Two spinless fermions in a tilted box with a barrier, in one dimension

Two spinless fermions (ħ = m = 1) move in the continuum between hard walls at x = ±2, in the potential v(x) = 0.05x + 2χ[0.25, 0.75], where χ is 1 on its interval and 0 elsewhere. They have the softened dipolar repulsion w(r) = 2/(r² + 0.5625)^(3/2). E is the lowest level, and E′ the second level.

Bounds, including those on w, one-particle levels and Onsager's cost, are rounded outwards (lower ones down, upper ones up). Tabulated gaps come from the printed numbers.

The lowest one-particle levels are:
orbital | free wavenumber | energy to first order in v | certified at least
1 | (1/4)π | 0.308 + 0.422 | 0.563
2 | (1/2)π | 1.234 + 0.250 | 1.546
3 | (3/4)π | 2.776 + 0.111 | 2.875
4 | π | 4.935 + 0.409 | 5.378
Dropping w gives E ≥ 0.563 + 1.546 = 2.109, and w ≥ w(4) ≥ 0.029 raises that to 2.138.

Onsager: w is positive definite, so the two particles with countercharges 0.7 and 0.7 at −1 and 1 have energy ≥ 0, self-terms included. In place of their repulsion, v gains 0.7w(|x + 1|) + 0.7w(|x − 1|), at a cost of ½(2 + 0.7² + 0.7²)w(0) + 0.49w(2) ≤ 7.165. The new levels give E ≥ 2.821 + 4.235 − 7.165 = −0.109, worse than dropping w.

A preliminary trial state gives E ≤ 2.6. Bazley's inequality w ≥ P[P(w + c)⁻¹P]⁻¹P − c holds for any projection P and shift c > 0. If P keeps the orbital products with energy under the cutoff 2.6 + c, all others stay at or above 2.6, and a finite matrix gives the bound. For the orbitals (1,2) alone, ⟨w⟩ ≈ 1.196 − 0.606 ≈ 0.590 would become 1/0.9024 − 0.7 ≈ 0.408 at c = 0.7. The cutoff 3.3 keeps one state and gives 2.518. The final trial state's main configurations in the first eight orbitals have these uncertified weights.
orbitals | energy | in that matrix's lowest state | in the final trial state
(1,2) | 0.563 + 1.546 = 2.109 | 1.0000 | 0.9647
(2,3) | 1.546 + 2.875 = 4.421 | left out | 0.0227
(1,3) | 0.563 + 2.875 = 3.438 | left out | 0.0096
(1,4) | 0.563 + 5.378 = 5.941 | left out | 0.0016
(3,4) | 2.875 + 5.378 = 8.253 | left out | 0.0011
all others | – | under 0.0005 | 0.0003

Rayleigh–Ritz gives upper bounds, and gaps are relative to w's effect, 0.486.
c | cutoff | states | lower | upper | gap | time
0.7 | 3.3 | 1 | 2.51 | 2.71 | 41% | 50 ms
3 | 5.6 | 3 | 2.586 | 2.613 | 5.6% | 70 ms
10 | 12.6 | 10 | 2.5941 | 2.5959 | 0.37% | 70 ms
30 | 32.6 | 32 | 2.594462 | 2.594534 | 0.015% | 60 ms
At the fixed cutoff 12.6, c = 0.5 gives 2.58558, c = 5 gives 2.59295, c = 10 gives 2.59418 and c = 11 gives only the omitted states' 12.6 − 11 = 1.6. Altogether 2.594462 ≤ E ≤ 2.594534. Even without w, the enclosures of the orbital energies would leave a gap of 6.6×10⁻⁵.

The same method encloses the other states.
state | bound without w | main orbitals and weight | lower | upper | minus E
second level | 3.438 | (1,3), 95% | 4.37301 | 4.37314 | [1.778476, 1.778678]
third level | 4.421 | (2,3), 93% | 5.12169 | 5.12187 | [2.527156, 2.527408]

Other repulsions give:
w | E | E′ − E
0.2/(r² + 0.5625)^(3/2) | [2.16829, 2.16837] | [1.37473, 1.37487]
0.5/(r² + 0.5625)^(3/2) | [2.25007, 2.25015] | [1.44452, 1.44467]
1/(r² + 0.5625)^(3/2) | [2.37545, 2.37554] | [1.56005, 1.56024]
3/(r² + 0.5625)^(3/2) | [2.78301, 2.78309] | [1.97061, 1.97081]